The equation of state of the t–J model on the tetramerized chain

Spin-½ electrons move on an infinite one-dimensional lattice with sites A, B, C and D in each cell, and the operators c are projected so that no site is doubly occupied. Each cell's bonds, with the far end's cell offset in brackets, are of three types:
  α (in tetramers): A–B, C–D, with t = 1, J = 1
  β (in tetramers): B–C, with t = 1, J = 1
  γ (between tetramers): D–A(1), with t = 0.5, J = 0.25
Each site has two bonds.

  H = Σ_bonds [−t T_ij + J(S_i·S_j − (1/4) n_i n_j)],

with T_ij = Σ_σ (c†_iσ c_jσ + h.c.), n_i = n_i↑ + n_i↓ and S_i the spin at i. Let e(n) be the ground-state energy per site at n electrons per site. What do bounds on it prove about the chemical potential, the charge gap at n = 1/2 and phase separation?

Bounds are rounded outwards (lower ones down, upper ones up), and the lines' intercepts down. Percentages come from the printed numbers.

Lower bounds come from Anderson's argument. In a symmetry-averaged state equivalent terms have equal means, so one cell of H − μ Σ n_i has the same mean as any cluster operator h with the same total coefficient for each type of term. That mean is at least the lowest level of h over all particle numbers. The equivalent sites are A ~ D and B ~ C. The coefficients are optimized on the sites A0 B0 C0 D0 A1, and then on B0 C0 D0 A1 B1 C1 D1 A2 B2 C2, there with T_ij and S_i·S_j allowed on further pairs, in 4 s a point. Sites are named by position, so B1 is site B of cell 1. Upper bounds are from matrix-product states of bond dimension up to 56. The gap between the two is given relative to the energy that the upper bound gains over uncorrelated sites, filled at random.

At n = 1/2, with sites numbered from 1 as listed, the coefficients on five sites, at μ = −0.53, round to
  h = −0.65 T_12 − 1.35 T_34 − T_23 − 0.5 T_45 + 0.66 S_1·S_2 + 1.34 S_3·S_4 + S_2·S_3 + 0.25 S_4·S_5 − 0.21 n_1 n_2 − 0.29 n_3 n_4 − 0.25 n_2 n_3 − 0.0625 n_4 n_5 + 0.24 n_1 + 0.75 n_4 + 0.07 n_5 + 0.45 n_2 + 0.61 n_3.
With 0, 1, 2, … electrons the lowest levels are about 0.00, −1.19, −1.725, −1.723, −1.38, −0.32. The proved minimum gives e ≥ [−1.7248 − 0.53 × 2]/4 = −0.6962. A separate certificate, not shown, has less rounded coefficients, and its own minimum over all particle numbers gives −0.6961.

The table's other lower bounds, including all those on 10 sites, come from separate certificates that are not shown. Unless stated otherwise, what follows uses the better lower bound in each row. Each certificate holds at every density, as a line of slope μ below e(n).
n | lower bound, 5 sites | lower bound, 10 sites | upper bound | uncorrelated sites | gap | the better bound's line
1/8 | −0.2227 | −0.2203 | −0.2184 | −0.0032 | 0.88% | −0.0088 − 1.692n
1/4 | −0.4299 | −0.4207 | −0.4183 | −0.0127 | 0.59% | −0.057 − 1.455n
3/8 | −0.5932 | −0.5723 | −0.5647 | −0.0286 | 1.4% | −0.1658 − 1.084n
1/2 | −0.6961 | −0.6816 | −0.6786 | −0.0508 | 0.48% | −0.3631 − 0.637n
7/12 | −0.7332 | −0.7126 | −0.7048 | −0.0691 | 1.2% | −0.5627 − 0.257n
5/8 | −0.7418 | −0.7203 | −0.7120 | −0.0793 | 1.3% | −0.6447 − 0.121n
3/4 | −0.7331 | −0.7139 | −0.7062 | −0.1143 | 1.3% | −0.8864 + 0.23n
5/6 | −0.7067 | −0.6864 | −0.6802 | −0.1411 | 1.2% | −1.0489 + 0.435n
7/8 | −0.6827 | −0.6675 | −0.6637 | −0.1555 | 0.75% | −1.0735 + 0.464n
Exactly, e(0) = 0.

Since e is convex, its slopes on either side of n lie between those of any chords to a lower and a higher density. The best chords give:
  n = 1/8: μ ≥ (−0.2203 − 0)/0.125 ≥ −1.77 and μ ≤ (−0.4183 + 0.2203)/0.125 ≤ −1.58
  n = 1/4: μ ≥ (−0.4207 + 0.2184)/0.125 ≥ −1.62 and μ ≤ (−0.5647 + 0.4207)/0.125 ≤ −1.15
  n = 3/8: μ ≥ (−0.5723 + 0.4183)/0.125 ≥ −1.24 and μ ≤ (−0.6786 + 0.5723)/0.125 ≤ −0.85
  n = 1/2: μ ≥ (−0.6816 + 0.5647)/0.125 ≥ −0.94 and μ ≤ (−0.7048 + 0.6816)/(1/12) ≤ −0.27
  n = 7/12: μ ≥ (−0.7126 + 0.6786)/(1/12) ≥ −0.41 and μ ≤ (−0.7120 + 0.7126)/(1/24) ≤ 0.02
  n = 5/8: μ ≥ (−0.7203 + 0.6786)/0.125 ≥ −0.34 and μ ≤ (−0.7062 + 0.7203)/0.125 ≤ 0.12
  n = 3/4: μ ≥ (−0.7139 + 0.7120)/0.125 ≥ −0.02 and μ ≤ (−0.6637 + 0.7139)/0.125 ≤ 0.41
  n = 5/6: μ ≥ (−0.6864 + 0.7062)/(1/12) ≥ 0.23 and μ ≤ (−0.6637 + 0.6864)/(1/24) ≤ 0.55
  n = 7/8: μ ≥ (−0.6675 + 0.7062)/0.125 ≥ 0.30
The charge gap at n = 1/2, the jump of the slope, is at most −0.27 + 0.94 = 0.67. Chords cannot show that it is positive.

If two densities coexist, e is linear between them. That rules out these pairs, and any that enclose them:
  0 and 1/4: mixed with weights 1/2 and 1/2, they have energy at least −0.2104, but e(1/8) ≤ −0.2184;
  1/8 and 3/8: mixed with weights 1/2 and 1/2, they have energy at least −0.3963, but e(1/4) ≤ −0.4183;
  1/4 and 1/2: mixed with weights 1/2 and 1/2, they have energy at least −0.5512, but e(3/8) ≤ −0.5647;
  3/8 and 7/12: mixed with weights 2/5 and 3/5, they have energy at least −0.6565, but e(1/2) ≤ −0.6786;
  1/2 and 3/4: mixed with weights 1/2 and 1/2, they have energy at least −0.6978, but e(5/8) ≤ −0.7120;
  5/8 and 5/6: mixed with weights 2/5 and 3/5, they have energy at least −0.7000, but e(3/4) ≤ −0.7062.

At a given μ the density minimizes e − μn. A line a + sn and a trial value Φ of e − μn then require a + (s − μ)n ≤ Φ.
  At μ = −1.3 the state with n = 1/4 reaches −0.0933, so n ≥ (−0.0933 + 0.0570)/(−1.455 + 1.3) ≥ 0.23 and n ≤ (−0.0933 + 0.1658)/(−1.084 + 1.3) ≤ 0.34.
  At μ = −0.8 the state with n = 1/2 reaches −0.2786, so n ≥ (−0.2786 + 0.1658)/(−1.084 + 0.8) ≥ 0.39 and n ≤ (−0.2786 + 0.3631)/(−0.637 + 0.8) ≤ 0.52.
  At μ = −0.4 the state with n = 1/2 reaches −0.4786, so n ≥ (−0.4786 + 0.3631)/(−0.637 + 0.4) ≥ 0.48 and n ≤ (−0.4786 + 0.5627)/(−0.257 + 0.4) ≤ 0.59.
  At μ = 0 the state with n = 5/8 reaches −0.7120, so n ≥ (−0.7120 + 0.5627)/(−0.257) ≥ 0.58 and n ≤ (−0.7120 + 0.8864)/0.23 ≤ 0.76.